Choosing moments to bound the energy of an acyclic C₁₁H₁₃ non-Kekulé triradical in the extended Hubbard model

The molecule is C₁₁H₁₃, with the SMILES [CH2]C(=C)C([CH2])=CC([CH2])=CC=C. Its 11 carbons, numbered in that order, have one π orbital each, and the 10 bonds are 1–2–3, 4–5, 6–7–8, 9–10–11, 2–4, 4–6 and 7–9. The Hamiltonian is H = −t Σ hᵢⱼ + U Σ nᵢ↑nᵢ↓ + V Σ (nᵢ − 1)(nⱼ − 1), where hᵢⱼ = Σσ (c†ᵢσ cⱼσ + h.c.) hops along a bond. Here t = 1, U = 3 and V = 1 on the bonds, so energies are in units of t.

E₀ is the lowest energy of this finite lattice model with 11 π electrons. Which of 10 families of constraints raise a lower bound on it most?

Bounds are rounded outwards (lower ones down, upper ones up), and in the table of candidates, shares between 1.5% and 2% are rounded down. Unless stated otherwise, gaps and percentages come from the printed numbers.

The Hückel levels are ±2.144, ±1.784, ±1.218, ±0.858 and 0 (three times), so 11 free electrons leave an open shell, with three in the three orbitals at 0, at a total of −12.01. With the interaction, the best determinant found gives E₀ ≤ −7.2442, and a Lanczos vector of spin 1/2 over 213,444 determinants gives E₀ ≤ −7.8294. Their difference, 0.5852, serves as the correlation energy.

A ground state chosen with total Sᶻ = ½ makes the matrix ⟨A†B⟩ positive semidefinite for A, B in any list of operators, and has ⟨A†(Σnᵢ − 11)⟩ = ⟨A†(Sᶻ − ½)⟩ = 0, so the least ⟨H⟩ under these conditions is a lower bound. The first list has 1, cᵢσ, nᵢ, nᵢ↑nᵢ↓, cᵢ↑cᵢ↓, the spins Sᵢ and their adjoints. Averaging over particle–hole conjugation and the symmetry (1↔3) leaves 387 unknown moments, and the bound is −12.0093, which up to rounding is no better than dropping the interaction. No state has the optimal moments found. They make atom 2 empty, single and double with probabilities p₀ = 0.000, p₁ = 1.000 and p₂ = 0.000, for which Cauchy–Schwarz limits √(⟨h₁₂⟩² + ⟨h₂₃⟩² + ⟨h₂₄⟩²) to √(8p₁)(√p₀ + √p₂) = 0.00, yet they have √(1.328² + 1.328² + 0.684²) = 2.00.

At atom 2 the equations of motion are
  [c₂↑, H] = −c₁↑ − c₃↑ − c₄↑ + 3n₂↓c₂↑ + φc₂↑,
  [n₂↓c₂↑, H] = 3n₂↓c₂↑ + φn₂↓c₂↑ − (n₂↓c₁↑ − S⁻₂c₁↓ + c†₁↓c₂↑c₂↓) − (n₂↓c₃↑ − S⁻₂c₃↓ + c†₃↓c₂↑c₂↓) − (n₂↓c₄↑ − S⁻₂c₄↓ + c†₄↓c₂↑c₂↓),
where φ = (n₁ − 1) + (n₃ − 1) + (n₄ − 1) is the potential of the other atoms.
They suggest some of these 10 candidates, each taken together with adjoints, spin-rotated images and i ↔ j:
- Hubbard operators: nᵢ↓cᵢ↑ on the 11 atoms
- spin-flip hops: c†ᵢ↑cⱼ↓ on the 10 bonds
- singlet pairs: cᵢ↑cⱼ↓ − cᵢ↓cⱼ↑ on the 10 bonds
- spin-dressed electrons: Sᶻᵢcⱼ↑ + S⁻ᵢcⱼ↓ on the 10 bonds
- charge-dressed electrons: nᵢcⱼ↑ on the 10 bonds
- electron triples: cᵢ↑cᵢ↓cⱼ↑ on the 10 bonds
- spin twists: Sᵢ×Sⱼ on the 10 bonds
- distant charge dressings: nᵢcₖ↑ on the 12 pairs i, k two bonds apart
- distant pair dressings: c†ₖ↓cᵢ↑cᵢ↓ on the 12 pairs i, k two bonds apart
- three-site density matrices: ρ ⪰ 0 on the 12 connected triples

Each round tries every candidate left. The table gives the share of the remaining gap that it closes, and the best is kept. A row ends when its family is kept. We stop after five rounds. Figures for sets whose bounds aren't printed use unrounded values.

candidate | round 1 | round 2 | round 3 | round 4 | round 5
Hubbard operators | 46% | 38% | 36% | 57%
spin-flip hops | 1% | 10% | 1% | <0.1% | <0.1%
singlet pairs | 29% | 22% | 26% | 33% | 3%
spin-dressed electrons | 0% | 52%
charge-dressed electrons | 47% | 22% | 41%
electron triples | 0% | 19% | 21% | 19% | 0.4%
spin twists | 0% | 7% | 0% | 0% | <0.1%
distant charge dressings | 1% | 1.5% | 3% | 32% | 19%
distant pair dressings | 1% | 1% | 1% | 5% | 4%
three-site density matrices | 63%

round | added | moments | largest block | seconds for the kept set | E₀ ≥ | gap/correlation energy
1 | three-site density matrices | 1359 | 20 | 5.2 | −9.3564 | 261%
2 | spin-dressed electrons | 1567 | 28 | 6.3 | −8.5580 | 125%
3 | charge-dressed electrons | 1983 | 46 | 9.4 | −8.2627 | 74%
4 | Hubbard operators | 2269 | 56 | 13 | −8.0161 | 32%
5 | distant charge dressings | 3258 | 77 | 27 | −7.9812 | 26%

The spin-dressed electrons work together with the three-site density matrices: they raise the bound by under 0.001 in round 1, but by 0.7984 in round 2. Once the three-site density matrices are in, the gain from charge-dressed electrons falls from 1.951 to 0.333. Leaving one family out of the final set multiplies its gap by 1.68 (three-site density matrices), 2.7 (spin-dressed electrons), 2.7 (charge-dressed electrons), 1.94 (Hubbard operators) and 1.23 (distant charge dressings).

Here are some uncertified moments of the optima found, beside the symmetry-averaged trial state's.

moment | round 1 | round 2 | round 5 | trial state
⟨n₁↑n₁↓⟩ | 0.085 | 0.099 | 0.097 | 0.097
⟨n₂↑n₂↓⟩ | 0.144 | 0.162 | 0.183 | 0.183
⟨n₄↑n₄↓⟩ | 0.128 | 0.168 | 0.183 | 0.184
⟨n₅↑n₅↓⟩ | 0.078 | 0.105 | 0.105 | 0.111
⟨n₆↑n₆↓⟩ | 0.117 | 0.156 | 0.139 | 0.138
⟨h₁₂⟩ | 1.173 | 1.130 | 1.195 | 1.200
⟨h₂₄⟩ | 1.083 | 0.974 | 0.683 | 0.652
⟨h₄₅⟩ | 1.175 | 1.190 | 1.278 | 1.321
⟨h₄₆⟩ | 1.117 | 1.072 | 1.070 | 1.032
⟨h₆₇⟩ | 1.131 | 1.073 | 0.983 | 0.944
⟨S₁·S₂⟩ | −0.348 | −0.244 | −0.279 | −0.282
⟨S₂·S₄⟩ | −0.310 | −0.120 | −0.088 | −0.080
⟨S₄·S₅⟩ | −0.374 | −0.245 | −0.307 | −0.322
⟨S₄·S₆⟩ | −0.327 | −0.181 | −0.210 | −0.202

The mean occupations per one-electron orbital, each rounded on its own, are:

level | round 1 | round 2 | round 5 | trial state
−2.144 | 1.988 | 1.971 | 1.950 | 1.948
−1.784 | 1.957 | 1.948 | 1.934 | 1.932
−1.218 | 1.969 | 1.904 | 1.897 | 1.890
−0.858 | 1.959 | 1.857 | 1.838 | 1.831
0.000 | 1.000 | 1.000 | 1.000 | 1.000
0.858 | 0.041 | 0.142 | 0.162 | 0.169
1.218 | 0.031 | 0.096 | 0.103 | 0.110
1.784 | 0.043 | 0.052 | 0.066 | 0.068
2.144 | 0.012 | 0.029 | 0.051 | 0.052

With the multipliers checked in interval arithmetic, the families kept give −7.9812 ≤ E₀ ≤ −7.8294. For other values of V, here is the bracket with the first list and Hubbard operators, and the share of it that one more family closes.

V | 0 | 0.375 | 0.75 | 1.5 | 3
E₀ ≤ | −6.621 | −7.031 | −7.490 | −8.609 | −15.182
E₀ ≥ | −7.492 | −8.336 | −9.330 | −12.014 | −20.545
spin-flip hops | 0% | <0.1% | 0.1% | 1% | 3%
singlet pairs | 0% | 0% | 0% | 0.1% | 0%
spin-dressed electrons | 61% | 36% | 22% | 11% | 3%
charge-dressed electrons | 16% | 46% | 61% | 72% | 70%
electron triples | 0% | 14% | 19% | 22% | 16%
spin twists | 0% | 0% | 0% | 0% | 0%
distant charge dressings | 7% | 35% | 51% | 66% | 58%
distant pair dressings | 4% | 20% | 24% | 20% | 14%
three-site density matrices | 34% | 50% | 56% | 59% | 60%